Lowest level of a polyomino of 13 squares with free, attractive and hard walls

A B C D ·
E F G H I
J K L M ·

In the union of these 13 unit squares, a particle has the energy ∫|∇ψ|² + ∮αψ², so that ∂ψ/∂n + αψ = 0 on the boundary. Here α = ∞ (hard, ψ = 0) along the right of I; α = −0.5 along the bottom of JKLM, the bottom of I and the top of I; and α = 0 (free, or Neumann) on every other wall. Bound the lowest eigenvalue λ, in the continuum, and decide its sign. Also bound s = ∫ψ² over the walls with α = −0.5, for the normalized ground state.

Bounds are rounded outwards (lower ones down, upper ones up). Gaps and the bounds on s come from the printed numbers.

Along a straight run of squares, the energy per unit probability is at least the lowest level of an interval with the same length and end coefficients.

direction | runs | length | α at the ends | level ≥
along x | ABCD, JKLM | 4 | 0, 0 | 0
along x | EFGHI | 5 | 0, ∞ | 0.0986
along y | AEJ, BFK, CGL, DHM | 3 | −0.5, 0 | −0.2923
along y | I | 1 | −0.5, −0.5 | −1.0892

No square's two runs are cheaper than I's, so slicing gives λ ≥ −0.9906.

From above, try a piecewise bilinear ψ with these corner values:

 7  7  7  6  6  ·
 8  8  8  7  6  0
12 12 11 10  8  0
19 19 18 16 16  ·

Summed over A to M, ∫|∇ψ|² = (6 + 6 + 12 + 4 + 96 + 76 + 60 + 52 + 304 + 294 + 300 + 268 + 304)/6 = 297 and ∫ψ² = (2028 + 2028 + 1770 + 1408 + 3648 + 3460 + 2946 + 2188 + 592 + 8796 + 8250 + 6940 + 5776)/36 = 8305/6. The integral of ψ² is 1282 where α = −0.5. So λ ≤ −2064/8305 ≤ −0.2485.

Hersch's method gives each shared edge its own number p, and adds p∫ψ² over that edge to the energy on one side and −p∫ψ² on the other, which changes nothing in total. Each square then separates into intervals with these Robin coefficients at their ends (α at walls), and λ is at least the lowest square's level. The table gives each interval's two coefficients and its ground state, with rounded constants and coordinates measured within the square, and adds up the exact levels, each rounded down.

square | x ends: ground state | y ends: ground state | level ≥
A | (0, 0.033): cos(0.181x) | (−0.27, 0): cosh(0.544(1−y)) | 0.0326 − 0.2962 = −0.2636
B | (−0.033, 0.072): cos(0.190x + 0.17) | (−0.272, 0): cosh(0.546(1−y)) | 0.0361 − 0.2986 = −0.2625
C | (−0.072, 0.135): cos(0.228x + 0.31) | (−0.286, 0): cosh(0.562(1−y)) | 0.0521 − 0.3155 = −0.2634
D | (−0.135, 0): cosh(0.376(1−x)) | (−0.117, 0): cosh(0.349(1−y)) | −0.1413 − 0.1218 = −0.2631
E | (0, 0.03): cos(0.172x) | (−0.431, 0.27): cosh(0.541(1−y) + 0.55) | 0.0297 − 0.2928 = −0.2631
F | (−0.03, 0.063): cos(0.175x + 0.17) | (−0.433, 0.272): cosh(0.542(1−y) + 0.55) | 0.0307 − 0.2943 = −0.2636
G | (−0.063, 0.105): cos(0.187x + 0.33) | (−0.442, 0.286): cosh(0.546(1−y) + 0.58) | 0.0348 − 0.2976 = −0.2628
H | (−0.105, 0.708): cos(0.662x + 0.16) | (−0.63, 0.117): cosh(0.837(1−y) + 0.14) | 0.4379 − 0.7014 = −0.2635
I | (−0.708, ∞): sin(0.909(1−x)) | (−0.5, −0.5): cosh(1.04y − 0.52) | 0.8265 − 1.0892 = −0.2627
J | (0, 0.028): cos(0.167x) | (−0.5, 0.431): cosh(0.540(1−y) + 1.1) | 0.0277 − 0.2911 = −0.2634
K | (−0.028, 0.057): cos(0.165x + 0.17) | (−0.5, 0.433): cosh(0.538(1−y) + 1.1) | 0.0271 − 0.2899 = −0.2628
L | (−0.057, 0.083): cos(0.145x + 0.37) | (−0.5, 0.442): cosh(0.533(1−y) + 1.2) | 0.0210 − 0.2844 = −0.2634
M | (−0.083, 0): cosh(0.292(1−x)) | (−0.5, 0.63): sinh(0.421(1−y) + 0.81) | −0.0854 − 0.1775 = −0.2629

Hence λ ≥ −0.2636, set by A and F. Subdividing tightens this. Each row below uses the optimal p on its grid for the lower bound, and Rayleigh–Ritz with piecewise biquadratic functions for the upper one. The best trial state's kinetic energy is 0.225. Graded parts grow as 1:3:5:… from both ends.

parts per side | numbers p | functions | lower | upper | gap/kinetic energy | time
1 | 18 | 66 | −0.2631 | −0.2603 | 1.2% | 10 ms
2 equal | 88 | 236 | −0.26164 | −0.26066 | 0.44% | 20 ms
4 graded | 384 | 888 | −0.26105 | −0.26077 | 0.12% | 40 ms
8 graded | 1600 | 3440 | −0.260870 | −0.260798 | 0.032% | 0.2 s
16 graded | 6528 | 13536 | −0.260820 | −0.260801 | 0.0084% | 0.8 s

The attraction pulls λ below zero, which the bilinear trial state is the first to prove.

If α = −0.5 is changed to β, the old ground state shows that the new level is at most −0.260801 + (β + 0.5)s.

β | lower | upper | hence
−0.75 | −0.56397 | −0.56393 | s ≤ 1.22
−0.55 | −0.31174 | −0.31170 | s ≤ 1.02
−0.45 | −0.21441 | −0.21437 | s ≥ 0.927
−0.25 | −0.068081 | −0.068043 | s ≥ 0.770

The best biquadratic trial state has s = 0.973, with 97.3% along the bottom of JKLM, 1.6% along the bottom of I and 1.1% along the top of I.